7 repelling beads joined by 10 springs

Classical beads a to g move in three dimensions. Each of the springs ab, bc, bd, be, cd, ce, cf, de, df, fg has the energy r²/2, and each of the 21 pairs of beads adds 1/r, r being their distance. Springs can cross. Enclose the lowest energy E₀.

Bounds are rounded outwards (lower ones down, upper ones up), the best c down, and energies in other dimensions up. Gaps come from the printed bounds.

For any w > 0, 1/r ≥ m(w) − wr²/2 with m = (3/2)w^(1/3), and equality at w = 1/r³. Giving each pair a weight w leaves Σ m(w) plus a quadratic form in the positions, with the matrix Ω = L − L(w), where L is the springs' graph Laplacian and L(w) that of the weights. So Ω ⪰ 0 proves E₀ ≥ Σ m(w).

Equal weights. The degrees are 1, 4, 4, 4, 3, 3, 1, and det(λ − L) = λ(λ − 5)(λ⁵ − 15λ⁴ + 81λ³ − 189λ² + 180λ − 56). Its lowest nonzero root, 0.61504, must cover the eigenvalue 7w of L(w), so w = 0.08786 (rounded down) and E₀ ≥ 14.00.

Paths. There are 10, 7, 3, 1 pairs at graph distances D = 1, 2, 3, 4. Try w = c/D³. By Cauchy–Schwarz a pair's r² is at most D times the sum of r² along a shortest path, so it loads each spring there by c/D², shared equally among such paths. The loads, divided by c, are
ab: 1 + 3/4 + 1/9 + 1/16 = 1.9236
fg: 1 + 2/4 + 2/9 + 1/16 = 1.7847
cf df: 1 + 2/4 + (3/2)/9 + (1/2)/16 = 1.6979
bc bd: 1 + (3/2)/4 + 1/9 + (1/2)/16 = 1.5174
be: 1 + 1/4 = 1.25
ce de: 1 + (1/2)/4 + (1/2)/9 = 1.1806
cd: 1
Loads up to 1 keep Ω ⪰ 0, so c ≈ 0.5199. The unrounded c gives m ≈ 1.2061, 0.6031, 0.4020, 0.3015 and E₀ ≥ 17.79. Testing Ω directly allows c = 0.5996, for 18.65.

Free weights. E is convex in the Gram matrix of the beads, so its minimum in 6 dimensions is easy to find, and its unrounded distances give the best w, here rounded down.
pairs | D | r | w | m
ab | 1 | 1.279 | 0.478 | 1.17283
bc bd | 1 | 1.187 | 0.598 | 1.26374
be | 1 | 1.030 | 0.913 | 1.45517
cd | 1 | 0.886 | 1.43 | 1.68993
ce de | 1 | 1.055 | 0.85 | 1.42090
cf df | 1 | 1.235 | 0.53 | 1.21390
fg | 1 | 1.227 | 0.541 | 1.22224
ac ad | 2 | 2.409 | 0.0715 | 0.62258
ae | 2 | 2.159 | 0.0993 | 0.69461
bf | 2 | 2.212 | 0.0923 | 0.67789
cg dg | 2 | 2.421 | 0.0704 | 0.61937
ef | 2 | 2.000 | 0.125 | 0.75000
af | 3 | 3.427 | 0.0248 | 0.43743
bg | 3 | 3.427 | 0.0248 | 0.43743
eg | 3 | 3.191 | 0.0307 | 0.46968
ag | 4 | 4.608 | 0.0102 | 0.32531
Ω has the diagonal 0.245, 1.296, 0.45, 0.45, 0.132, 1.157, 0.253, and exact elimination finds only the positive pivots 0.245, 0.182, 0.09, 0.04, 0.005, 0.006. So E₀ ≥ 19.6135. Weights of 14 digits (<0.01 s) give 19.622925, and with the best of 150 descents in 3D,
19.622925 ≤ E₀ ≤ 19.622926.

Relative to the upper bound, the gap is 29% with equal weights, 9.3% with paths, 5.0% with the best c and under 0.0001% with free weights. The relaxed optimum spans 3 dimensions (numerically), with Σx² = 13.4, 1.19, 0.392 along its principal axes. The best energies found in 1D (21.1890) and in 2D (19.7806) obey the same bound.